Is there a complete gap above band 4 of an orthorhombic lattice with space group Pnma?

An atom in the infinite continuum has H = −∇² + V with

V = 2.5 sin y sin z − 2.5 cos x cos z + 1.5 sin x sin y cos z.

The coordinates are the phases bᵢ·r of the cell's reciprocal basis, so ∇² = ∂x² + 0.75∂y² + 1.25∂z², with energies in units of ħ²b₁²/2m. Reciprocal vectors G = (h, j, l) have integer entries, and |G|² = h² + 0.75j² + 1.25l². Bound Δ = min E₅(k) − max E₄(k), over the whole Brillouin zone of the primitive cell.

Bounds are rounded outwards (lower ones down, upper ones up), and squared distances are rounded up. Percentages and bounds on Δ come from the printed numbers, unless marked “before rounding” or “by slope”.

Term by term V ≥ −(2.5×1 + 2.5×1 + 1.5×1) = −6.5, and subdividing the cell proves V ≥ v = −3.85. Treated as separate oscillators (uncertified), the wells give Δ ≈ 1.8.

well at (in units of π) | per primitive cell | V | curvatures κ | quanta √(2κ) | lowest level
(0.17, 3/2, 0.23) | 4 | −3.84 | 1.66, 2.21, 4.80 | 1.82, 2.10, 3.10 | −0.33

Symmetry and time reversal leave 1/8 of the zone, a polyhedron with corners Γ = (0, 0, 0), Y = (0, 1/2, 0), X = (1/2, 0, 0), Z = (0, 0, 1/2), S = (1/2, 1/2, 0), T = (0, 1/2, 1/2), U = (1/2, 0, 1/2) and R = (1/2, 1/2, 1/2), where |k|² ≤ 3/4. Plane waves up to a cutoff give upper bounds. On the rest H(k) ≥ d(G) = (|G| − |k|max)² − 3.85. If every d exceeds 0.6, subtracting Σ V|G⟩⟨G|V/(d − 0.6) over them (Schur) gives a lower matrix, whose levels below 0.6 are lower bounds at every k. Where a coarse search puts the edges, the two matrices give:

G² up to | waves | least d | E₄ at Γ | E₅ at Γ
3 | 29 | (√4 − 0.866)² − 3.85 ≈ −2.6 | ≤ −0.016, no lower bound | ≤ 0.194, no lower bound
6 | 73 | (√6.75 − 0.866)² − 3.85 ≈ −0.8 | ≤ −0.317, no lower bound | ≤ −0.018, no lower bound
10.25 | 145 | (√10.75 − 0.866)² − 3.85 ≈ 2.0 | [−0.412, −0.372] | [−0.078, −0.055]
16 | 287 | (√16.75 − 0.866)² − 3.85 ≈ 6.6 | [−0.37989, −0.37910] | [−0.05979, −0.05923]
22 | 459 | (√22.25 − 0.866)² − 3.85 ≈ 11.0 | [−0.379430, −0.379401] | [−0.059469, −0.059445]

With 459 waves, the symmetry points and corners (not all listed) show that Δ ≤ −0.059 + 0.38 = 0.321:

k | levels for V = 0 | lower bands, roughly | E₄ | E₅
Γ | 0, 3/4 (×2), 1 (×2) | −1.19, −0.88, −0.72 | [−0.380, −0.379] | [−0.060, −0.059]
Y | 3/16 (×2), 19/16 (×4) | −1.07, −1.07, −0.59 | [−0.587, −0.586] | [0.235, 0.236]
X | 1/4 (×2), 1 (×4) | −1.01, −1.01, −0.69 | [−0.686, −0.685] | [0.096, 0.097]
Z | 5/16 (×2), 17/16 (×4) | −1.07, −1.07, −0.51 | [−0.510, −0.509] | [0.105, 0.106]
S | 7/16 (×4), 27/16 (×8) | −0.89, −0.89, −0.89 | [−0.886, −0.885] | [0.490, 0.491]

In between, use that H(k) − |k|² is affine in k. Cut the domain into six cells and freeze the four lowest states of each centre. Their top Ritz value is at least E₄ and convex in k, so the corners prove E₄ ≤ −0.005:

corners | top Ritz value there
Γ, Z, T, R | −0.016, −0.349, −0.499, −0.575
Γ, Z, U, R | −0.005, −0.314, −0.572, −0.616
Γ, Y, T, R | −0.072, −0.427, −0.459, −0.525
Γ, Y, S, R | −0.061, −0.410, −0.754, −0.538
Γ, X, U, R | −0.038, −0.531, −0.547, −0.579
Γ, X, S, R | −0.041, −0.550, −0.776, −0.558

For E₅, cut the domain afresh, and in each cell add to the lower matrix a large multiple of the projector on the centre's four lowest states. That has rank four, so the least eigenvalue μ is still at most E₅. For any point c, μ − |k − c|² is concave in k, so its least value at the corners bounds the whole cell. With rounded entries this gives E₅ ≥ −0.265:

corners | μ there | c | squared distance to c | least difference
Γ, Z, T, R | −0.171, 0.008, 0.181, 0.211 | (0.12, 0.12, 0.12) | 0.044, 0.206, 0.304, 0.434 | −0.223
Γ, Z, U, R | −0.101, 0.061, 0.092, 0.207 | (0.16, 0.1, 0.16) | 0.066, 0.178, 0.268, 0.381 | −0.176
Γ, Y, T, R | −0.226, 0.172, 0.188, 0.192 | (0.11, 0.11, 0.11) | 0.037, 0.142, 0.317, 0.457 | −0.265
Γ, Y, S, R | −0.219, 0.090, 0.419, 0.209 | (0.11, 0.11, 0.11) | 0.037, 0.142, 0.282, 0.457 | −0.256
Γ, X, U, R | −0.101, 0.065, 0.094, 0.185 | (0.16, 0.13, 0.16) | 0.071, 0.161, 0.273, 0.363 | −0.179
Γ, X, S, R | −0.158, 0.000, 0.407, 0.204 | (0.13, 0.13, 0.13) | 0.051, 0.171, 0.261, 0.411 | −0.209

Conversely, E₄ ≥ −0.37943 at Γ and E₅ ≤ −0.059445 there too, so Δ ≤ 0.319985. The slack is the distance to that, as a share of its size. Now bisect the worst cell repeatedly, each half keeping its parent's bound if that is better. Here the corner values and distances aren't rounded. For comparison, the last column uses only that √(E + 3.85) has slope at most 1 in k, with at least as many cells.

cells | max E₄ ≤ | min E₅ ≥ | Δ ≥ | slack | time | Δ ≥, by slope
6 + 6 | −0.005 | −0.263 | −0.258 | 181% | 0.8 s | −3.127
8 + 8 | −0.038 | −0.216 | −0.178 | 156% | 1.2 s | −2.968
40 + 40 | −0.323 | −0.072 | 0.251 | 22% | 7.8 s | −1.383
200 + 200 | −0.37914 | −0.05947 | 0.31967 | 0.098% | 41 s | −0.563

So 0.31967 ≤ Δ ≤ 0.319985, and the gap is complete. Before rounding, the cutoff's uncertainty in the two levels behind the upper bound makes up 16% of this interval. Discarding the cells whose bounds rule them out puts the maximum within 0.18 of Γ and the minimum within 0.018 of Γ, up to symmetry. The oscillator estimate is about 5.6 times the gap.

The same proof at other depths gives:

V scaled by | max E₄ | min E₅ | Δ
0.25 | [0.987, 1.007] | [0.819, 0.825] | [−0.188, −0.162]
0.5 | [0.642, 0.659] | [0.581, 0.586] | [−0.078, −0.056]
0.75 | [0.194, 0.196] | [0.266, 0.267] | [0.070, 0.073]
1 | [−0.37943, −0.37914] | [−0.05947, −0.059445] | [0.31967, 0.319985]

The gap opens between 0.5 and 0.75 times this depth.